A sum of squares for a Heisenberg magnet on a graph of five sites and seven bonds

Site i has spin sᵢ and spin vector Sᵢ (ħ = 1). Enclose the lowest eigenvalue E₀ of
  (a) H = S₁·S₂ + S₁·S₃ + 2S₂·S₃ + S₂·S₄ + S₂·S₅ + S₃·S₄ + S₃·S₅, with all spins 1/2
  (b) H = −S₁·S₂ − S₁·S₃ + S₂·S₃ − S₂·S₄ + S₂·S₅ + S₃·S₄ − S₃·S₅, with all spins 1/2
  (c) H = S₁·S₂ + S₁·S₃ + S₂·S₃ + S₂·S₄ + S₂·S₅ + S₃·S₄ + S₃·S₅, with all spins 1/2

Bounds are rounded outwards (lower ones down, upper ones up). Percentages come from the rounded numbers as printed.

(a) The aim is to write the energy as a constant plus squares A†A, whose means cannot be negative. Write [i j] for 4Sᵢ·Sⱼ. For spins ½, [i j]² = 3 − 2[i j] and [i j][j k] + [j k][i j] = 2[i k]. H is unchanged by the site permutations (1 4 5), (1 4) and (2 3). Average the ground state over the group that these generate, and write ≃ between operators that then have equal means. Let K = 4H ≃ 6[1 2] + 2[2 3], and take
  A₁ = 5 + [1 2] + 2[2 3] + [2 4] + [2 5]
    A₁² = 46 + 8[1 2] + 12[2 3] + 8[2 4] + 8[2 5] + 4[1 3] + 2[1 4] + 2[1 5] + 4[3 4] + 4[3 5] + 2[4 5] ≃ 46 + 36[1 2] + 12[2 3] + 6[1 4]
Let W = A₁², and compare it with the energy term by term:
operator | coefficient in W | in 6K
[1 2] | 36 | 36
[2 3] | 12 | 12
[1 4] | 6 | 0
1 | 46 | 0
So 6K ≃ W − 46 − 6[1 4]. As ⟨W⟩ ≥ 0 and each bracket is −3 or 1, 4E₀ ≥ (−46 − 6)/6 = −26/3 ≥ −8.6667.

For an upper bound, take the state with
  S₂ + S₃ (spin 1) and S₁ + S₄ + S₅ (spin 3/2) coupled to spin 1/2 up, with scalar product −5/2 and ⟨S₁ᶻ⟩ = ⟨S₄ᶻ⟩ = ⟨S₅ᶻ⟩ = 5/18, ⟨S₂ᶻ⟩ = ⟨S₃ᶻ⟩ = −1/6
In a group of sites at its largest spin p, Sᵢ acts as sᵢ/p times the group's spin, and an inner bond gives sᵢsⱼ. The moments follow from a rule: if spins p and q are coupled to total spin S with Sᶻ = S, the first has the mean z component [S(S+1) + p(p+1) − q(q+1)]/(2S + 2). This gives ⟨H⟩ = −5/12 − 5/12 + 2·(1/4) − 5/12 − 5/12 − 5/12 − 5/12 = −2.

Hence −2.1667 ≤ E₀ ≤ −2, a gap of 8.3% of the trial energy's depth below the spectrum's mean (at 0). Numerically (uncertified) E₀ ≈ −2.0000, so the lower bound has all of the slack.

(b) H is unchanged by the site permutation (2 3)(4 5). Average the ground state over the group that this generates, and write ≃ between operators that then have equal means. Let K = 4H ≃ −2[1 2] + [2 3] − 2[2 4] + 2[2 5], and take
  A₁ = 11 − 2[1 2] + 3[2 3] + 4[2 5]
    A₁² = 208 − 52[1 2] + 48[2 3] + 56[2 5] − 12[1 3] − 16[1 5] + 24[3 5] ≃ 208 − 64[1 2] + 48[2 3] + 56[2 5] − 16[1 4] + 24[2 4]
  A₂ = 5 + [1 5] + [2 5] − 3[3 5]
    A₂² = 58 + 8[1 5] + 8[2 5] − 48[3 5] + 2[1 2] − 6[1 3] − 6[2 3] ≃ 58 + 8[1 4] + 8[2 5] − 48[2 4] − 4[1 2] − 6[2 3]
Let W = A₁² + 2A₂²:
operator | in W | in 36K
[1 2] | −64 + 2·(−4) = −72 | −72
[2 3] | 48 + 2·(−6) = 36 | 36
[2 4] | 24 + 2·(−48) = −72 | −72
[2 5] | 56 + 2·8 = 72 | 72
[1 4] | −16 + 2·8 = 0 | 0
1 | 208 + 2·58 = 324 | 0
So 36K ≃ W − 324. As ⟨W⟩ ≥ 0, 4E₀ ≥ −9.

For an upper bound, take a + 3b − 2c, where a = (1,4)(2,5), b = (2,5)(3,4), c = (2,3)(4,5) are products of singlets (↑↓ − ↓↑)/√2, with the free spin up. Between two of them, Sᵢ·Sⱼ is −3/4 or 3/4 times the overlap if their bonds link i to j in an odd or even number of steps, and otherwise 0. So
  ⟨a|H|a⟩ = (3/4)(−1) = −3/4
  ⟨a|b⟩ = 1/2, ⟨a|H|b⟩ = (3/8)(−1 − 1 − 1) = −9/8
  ⟨a|c⟩ = −1/4, ⟨a|H|c⟩ = (−3/16)(1 − 1 − 1 − 1 − 1 − 1 − 1) = 15/16
  ⟨b|H|b⟩ = (3/4)(−1 − 1) = −3/2
  ⟨b|c⟩ = −1/2, ⟨b|H|c⟩ = (−3/8)(−1 − 1 − 1 − 1 − 1) = 15/8
  ⟨c|H|c⟩ = (3/4)(−1) = −3/4
and ⟨H⟩ = [−3/4 + 6·(−9/8) − 4·(15/16) + 9·(−3/2) − 12·(15/8) + 4·(−3/4)]/[1 + 6·(1/2) − 4·(−1/4) + 9 − 12·(−1/2) + 4] = −67/32 ≤ −2.0937.

Hence −2.25 ≤ E₀ ≤ −2.0937, a gap of 7.5% of the trial energy's depth below the spectrum's mean (at 0). Numerically E₀ ≈ −2.1177, so the lower bound has 85% of the slack.

(c) H is unchanged by the site permutations (1 4 5), (1 4) and (2 3). Average the ground state over the group that these generate, and write ≃ between operators that then have equal means. Let K = 4H ≃ 6[1 2] + [2 3], and take
  A₁ = 3 + [1 2] + 2[2 3] + [2 4] + [2 5]
    A₁² = 30 + 4[1 2] + 4[2 3] + 4[2 4] + 4[2 5] + 4[1 3] + 2[1 4] + 2[1 5] + 4[3 4] + 4[3 5] + 2[4 5] ≃ 30 + 24[1 2] + 4[2 3] + 6[1 4]
Let W = A₁²:
operator | in W | in 4K
[1 2] | 24 | 24
[2 3] | 4 | 4
[1 4] | 6 | 0
1 | 30 | 0
So 4K ≃ W − 30 − 6[1 4]. As ⟨W⟩ ≥ 0 and each bracket is −3 or 1, 4E₀ ≥ (−30 − 6)/4 = −9.

For an upper bound, take the state with
  S₁ + S₄ + S₅ (spin 3/2) and S₂ + S₃ (spin 1) coupled to spin 1/2 up, with scalar product −5/2 and ⟨S₁ᶻ⟩ = ⟨S₄ᶻ⟩ = ⟨S₅ᶻ⟩ = 5/18, ⟨S₂ᶻ⟩ = ⟨S₃ᶻ⟩ = −1/6
This gives ⟨H⟩ = −5/12 − 5/12 + 1/4 − 5/12 − 5/12 − 5/12 − 5/12 = −9/4 = −2.25. The bounds meet, so E₀ = −9/4 = −2.25.